Masses 1, 5, 10 and 10 with charges 2, 1, 1 and 1 in a 2D trap, at coupling 0.2

In the 2D continuum (ħ = 1), with no exchange symmetry imposed,
H = p₁²/2 + p₂²/10 + p₃²/20 + p₄²/20 + r₁² + r₂²/2 + r₃²/2 + r₄²/2 + 0.4/r₁₂ + 0.4/r₁₃ + 0.4/r₁₄ + 0.2/r₂₃ + 0.2/r₂₄ + 0.2/r₃₄.
Bound the lowest energy E.

Final and intermediate bounds are rounded outwards (lower ones down, upper ones up), with their coefficients rounded in the safe direction. Gaps come from the printed bounds.

1. No repulsion. Dropping the positive repulsion leaves independent oscillators, so E ≥ (√2 + √5/5 + √10/10 + √10/10) ≥ 2.493.

2. Tangents. By convexity in r², g/r ≥ 3g/(2d) − gr²/(2d³):
d = 1.3: 0.4/r₁₂ ≥ 0.4615 − 0.183r₁₂²/2
d = 1.2: 0.4/r₁₃ ≥ 0.5 − 0.232r₁₃²/2
d = 1.2: 0.4/r₁₄ ≥ 0.5 − 0.232r₁₄²/2
d = 1.1: 0.2/r₂₃ ≥ 0.2727 − 0.151r₂₃²/2
d = 1: 0.2/r₂₄ ≥ 0.3 − 0.2r₂₄²/2
d = 1.1: 0.2/r₃₄ ≥ 0.2727 − 0.151r₃₄²/2
The potential is then at least 2.3069 + Σ Kᵢⱼrᵢ·rⱼ/2, with K = [1.353, 0.183, 0.232, 0.232; 0.183, 0.466, 0.151, 0.2; 0.232, 0.151, 0.466, 0.151; 0.232, 0.2, 0.151, 0.417].

3. A sum of squares. For symmetric B and the mass matrix M, Σ ‖(∇ⱼ + (Br)ⱼ)ψ‖²/(2mⱼ) ≥ 0 says that the kinetic energy plus r·BM⁻¹Br/2 is at least Σ Bᵢᵢ/mᵢ. B = [1.15, 0.12, 0.16, 0.16; 0.12, 1.45, 0.25, 0.36; 0.16, 0.25, 2.02, 0.27; 0.16, 0.36, 0.27, 1.86] leaves
K − BM⁻¹B = [0.0225, 0.00044, 0.00536, 0.00528; 0.00044, 0.01189, −0.00092, 0.00269; 0.00536, −0.00092, 0.01257, 0.00264; 0.00528, 0.00269, 0.00264, 0.01223],
which is diagonally dominant, hence nonnegative. Dropping it, E ≥ 2.3069 + (1.15 + 1.45/5 + 2.02/10 + 1.86/10) ≥ 4.134.

4. A Gaussian trial state. In exp(−r·Cr/20), ⟨pᵢ²⟩ = Cᵢᵢ/10, and each Cartesian component has the covariance 5C⁻¹. A component of rᵢⱼ has the variance σ² = 5(C⁻¹ᵢᵢ + C⁻¹ⱼⱼ − 2C⁻¹ᵢⱼ), and ⟨1/rᵢⱼ⟩ = √(π/2)/σ. Take C = [11, 2, 2, 2; 2, 13, 3, 3; 2, 3, 17, 4; 2, 3, 4, 17], whose leading minors are 11, 139, 2236, 34645, with C⁻¹ = [3315, −390, −260, −260; −390, 2899, −377, −377; −260, −377, 2236, −429; −260, −377, −429, 2236]/34645.
Kinetic energy: 0.05(11 + 13/5 + 17/10 + 17/10) = 0.85
Trap: 5(2·3315 + 2899 + 2236 + 2236)/34645 ≤ 2.0207
Repulsion: √(3464.5π)·(0.4/√6994 + 0.4/√6071 + 0.4/√6071 + 0.2/√5889 + 0.2/√5889 + 0.2/√5330) ≤ 2.3998
So E ≤ 0.85 + 2.0207 + 2.3998 ≤ 5.271.

Result: 4.134 ≤ E ≤ 5.271. The gap is 40.9% of the trial energy's rise above step 1, 2.778.

Second case. With no exchange symmetry imposed,
H = p₁²/2 + p₂²/10 + p₃²/20 + p₄²/20 + r₁² + r₂²/2 + r₃²/2 + r₄²/2 + 1/r₁₂ + 1/r₁₃ + 1/r₁₄ + 0.5/r₂₃ + 0.5/r₂₄ + 0.5/r₃₄.

1. No repulsion. As in the last case.

2. Tangents. By convexity in r², g/r ≥ 3g/(2d) − gr²/(2d³):
d = 1.5: 1/r₁₂ ≥ 1 − 0.297r₁₂²/2
d = 1.5: 1/r₁₃ ≥ 1 − 0.297r₁₃²/2
d = 1.5: 1/r₁₄ ≥ 1 − 0.297r₁₄²/2
d = 1.4: 0.5/r₂₃ ≥ 0.5357 − 0.183r₂₃²/2
d = 1.4: 0.5/r₂₄ ≥ 0.5357 − 0.183r₂₄²/2
d = 1.4: 0.5/r₃₄ ≥ 0.5357 − 0.183r₃₄²/2
The potential is then at least 4.6071 + Σ Kᵢⱼrᵢ·rⱼ/2, with K = [1.109, 0.297, 0.297, 0.297; 0.297, 0.337, 0.183, 0.183; 0.297, 0.183, 0.337, 0.183; 0.297, 0.183, 0.183, 0.337].

3. A sum of squares. B = [1.04, 0.22, 0.23, 0.23; 0.22, 1.14, 0.31, 0.31; 0.23, 0.31, 1.57, 0.35; 0.23, 0.31, 0.35, 1.57] leaves
K − BM⁻¹B = [0.00714, 0.00378, 0, 0; 0.00378, 0.00946, 0.0022, 0.0022; 0, 0.0022, 0.00614, 0.00098; 0, 0.0022, 0.00098, 0.00614],
which is diagonally dominant, hence nonnegative. Dropping it, E ≥ 4.6071 + (1.04 + 1.14/5 + 1.57/10 + 1.57/10) ≥ 6.189.

4. A Gaussian trial state. Take C = [9, 3, 3, 3; 3, 9, 3, 3; 3, 3, 12, 2; 3, 3, 2, 12], whose leading minors are 9, 72, 756, 7920, with C⁻¹ = [1080, −240, −180, −180; −240, 1080, −180, −180; −180, −180, 756, −36; −180, −180, −36, 756]/7920.
Kinetic energy: 0.05(9 + 9/5 + 12/10 + 12/10) = 0.66
Trap: 5(2·1080 + 1080 + 756 + 756)/7920 = 3
Repulsion: √(792π)·(1/√2640 + 1/√2196 + 1/√2196 + 0.5/√2196 + 0.5/√2196 + 0.5/√1584) ≤ 4.7908
So E ≤ 0.66 + 3 + 4.7908 ≤ 8.451.

Result: 6.189 ≤ E ≤ 8.451. The gap is 38.0% of the trial energy's rise above step 1, 5.958.

Third case. With no exchange symmetry imposed,
H = p₁²/2 + p₂²/10 + p₃²/20 + p₄²/20 + r₁² + r₂²/2 + r₃²/2 + r₄²/2 + 2/r₁₂ + 2/r₁₃ + 2/r₁₄ + 1/r₂₃ + 1/r₂₄ + 1/r₃₄.

1. No repulsion. Dropping the positive repulsion leaves independent oscillators, so E ≥ (√2 + √5/5 + √10/10 + √10/10) ≥ 2.49.

2. Tangents. By convexity in r², g/r ≥ 3g/(2d) − gr²/(2d³):
d = 1.8: 2/r₁₂ ≥ 1.666 − 0.343r₁₂²/2
d = 1.72: 2/r₁₃ ≥ 1.744 − 0.394r₁₃²/2
d = 1.8: 2/r₁₄ ≥ 1.666 − 0.343r₁₄²/2
d = 4: 1/r₂₃ ≥ 0.375 − 0.016r₂₃²/2
d = 2: 1/r₂₄ ≥ 0.75 − 0.125r₂₄²/2
d = 1.8: 1/r₃₄ ≥ 0.833 − 0.172r₃₄²/2
The potential is then at least 7.034 + Σ Kᵢⱼrᵢ·rⱼ/2, with K = [0.92, 0.343, 0.394, 0.343; 0.343, 0.516, 0.016, 0.125; 0.394, 0.016, 0.418, 0.172; 0.343, 0.125, 0.172, 0.36].

3. A sum of squares. B = [0.93, 0.28, 0.36, 0.3; 0.28, 1.45, −0.2, 0.1; 0.36, −0.2, 1.63, 0.21; 0.3, 0.1, 0.21, 1.6] leaves
K − BM⁻¹B = [0.01746, 0.0056, 0.00542, 0.00284; 0.0056, 0.0121, 0.0037, 0.0002; 0.00542, 0.0037, 0.0103, 0.00017; 0.00284, 0.0002, 0.00017, 0.00759],
which is diagonally dominant, hence nonnegative. Dropping it, E ≥ 7.034 + (0.93 + 1.45/5 + 1.63/10 + 1.6/10) ≥ 8.57.

4. A Gaussian trial state. Take C = [9, 4, 4, 4; 4, 11, −3, 1; 4, −3, 17, 2; 4, 1, 2, 12], whose leading minors are 9, 83, 1058, 10743, with C⁻¹ = [2063, −860, −576, −520; −860, 1400, 438, 97; −576, 438, 843, 15; −520, 97, 15, 1058]/10743.
Kinetic energy: 0.05(9 + 11/5 + 17/10 + 12/10) = 0.705
Trap: 5(2·2063 + 1400 + 843 + 1058)/10743 ≤ 3.457
Repulsion: √(1074.3π)·(2/√5183 + 2/√4058 + 2/√4161 + 1/√1367 + 1/√2264 + 1/√1871) ≤ 9.375
So E ≤ 0.705 + 3.457 + 9.375 ≤ 13.54.

Result: 8.57 ≤ E ≤ 13.54. The gap is 45.0% of the trial energy's rise above step 1, 11.05.